Exactly solvable pieces for the mixed-spin (1/2, 2) Heisenberg model on a bond-depleted checkerboard lattice, J = (−1, −1, 1/2)

Spins 1/2 (A and B sites) and 2 (C sites) sit on an infinite checkerboard lattice with 1/3 of its bonds removed. Its 2D cell has four sites (A, B1, B2, C), and B1(0,−1) is B1 shifted by (0,−1) cells. Each cell's eight bonds form three symmetry classes:
class 1, J₁ = −1: A–B1, A–B1(0,−1), A–B2, A–B2(−1,0) (making a connected net)
class 2, J₂ = −1: A–C, A–C(−1,−1) (making chains)
class 3, J₃ = 1/2: B1–B2, B1–B2(−1,1) (making chains)
H = Σ J Sᵢ·Sⱼ counts each bond once, with ħ = 1. Bound the ground-state energy per site, e.

Decimal bounds are rounded outwards (lower ones down, upper ones up). Gaps and percentages come from the printed numbers.

Let cₖ be the mean of ⟨S·S⟩ over class k. The classes have 1, 1/2 and 1/2 bonds per site, so e = −c₁ − (1/2)c₂ + (1/4)c₃. An operator inequality on a small piece, averaged over its symmetry copies, constrains c₁, c₂ and c₃ in any state. Minimizing e under such constraints gives a lower bound. A piece's sites are numbered as listed, and a sum of spins shares its letter with its quantum number.

Single bonds allow −3/4 ≤ c₁, c₃ ≤ 1/4 for spins 1/2 and 1/2 and −3/2 ≤ c₂ ≤ 1 for spins 1/2 and 2, so e ≥ −15/16, with the optimum c = (1/4, 1, −3/4).

Stars.
(a) On the two-arm star {B1, B2, B2(−1,1)}, K = S₂+S₃ and T = S₁+K give S₁·K = (1/2)T(T+1) − (1/2)K(K+1) − 3/8, with minimum −1 at (K, T) = (1, 1/2) (next 0 at (0, 1/2), then 1/2 at (1, 3/2)). Its two bonds of class 3 give 2c₃ ≥ −1, which the last optimum's −3/2 violates.
By c₁ ≤ 1/4, c₂ ≤ 1 and (a), e = (−c₁) + (1/2)(−c₂) + (1/8)(2c₃) ≥ −1/4 − 1/2 − 1/8 = −7/8, now at c = (1/4, 1, −1/2).

Simplices gain nothing, as c = (1/4, 1, −1/2) still satisfies the one inequality kept for these pieces: 2c₁ + c₃ ≥ −3/4, from equal weights on the triangle {A, B1, B2}.

Pieces with weighted inner bonds.
(b) On the triangle {A, B1, B2}, K = S₂+S₃ and T = S₁+K give −2S₁·K + S₂·S₃ = −T(T+1) + (3/2)K(K+1), with minimum −3/4 at (K, T) = (0, 1/2) and (1, 3/2) (next 9/4 at (1, 1/2)). Its bonds 1–2, 1–3 (class 1) and 2–3 (class 3), counted with their weights, give −4c₁ + c₃ ≥ −3/4, which the last optimum's −3/2 violates.
By c₂ ≤ 1 and (b), e = (1/2)(−c₂) + (1/4)(−4c₁ + c₃) ≥ −1/2 − 3/16 = −11/16, now at c = (1/16, 1, −1/2).

Trial states give upper bounds.
Put all spins up. Then 0 of 4, 0 of 2 and 0 of 2 bonds are antiparallel, so c = (1/4, 1, 1/4) and e ≤ −11/16 = −0.6875.

Each row keeps the pieces above it, except in the last column. Gaps run from the exact fractions above to the −11/16 of the collinear state, relative to its magnitude.
pieces added | inequalities kept for these pieces (the strongest for each left side) | e ≥ | gap | e ≥ from these and single bonds
single bonds | 6 | −0.9375 | 36% | −0.9375
stars | 10 | −0.8750 | 27% | −0.8750
simplices | 1 | −0.8750 | 27% | −0.9375
pieces with weighted inner bonds | 17 | −0.6875 | 0% | −0.6875
Of the inequalities kept in all rows together, 25 aren't printed above, as no bound in the table needs them.

The bounds meet, so e = −11/16 and the collinear state is an exact ground state. With e ≤ −11/16, single bonds and the lettered inequalities force c₁ ≥ 0.062; c₂ = 1; c₃ ≥ −0.500.

Varying J₃ alone needs no new inequality. The bound is then a broken line:
J₃ | optimal c | e ≥
0 to 1/2 | (1/4, 1, 1/4) | −3/4 + (1/8)J₃
1/2 to 2 | (1/16, 1, −1/2) | −9/16 − (1/4)J₃
From J₃ = 0 to 1/2 the bound equals the energy of the collinear state, which is therefore a ground state there.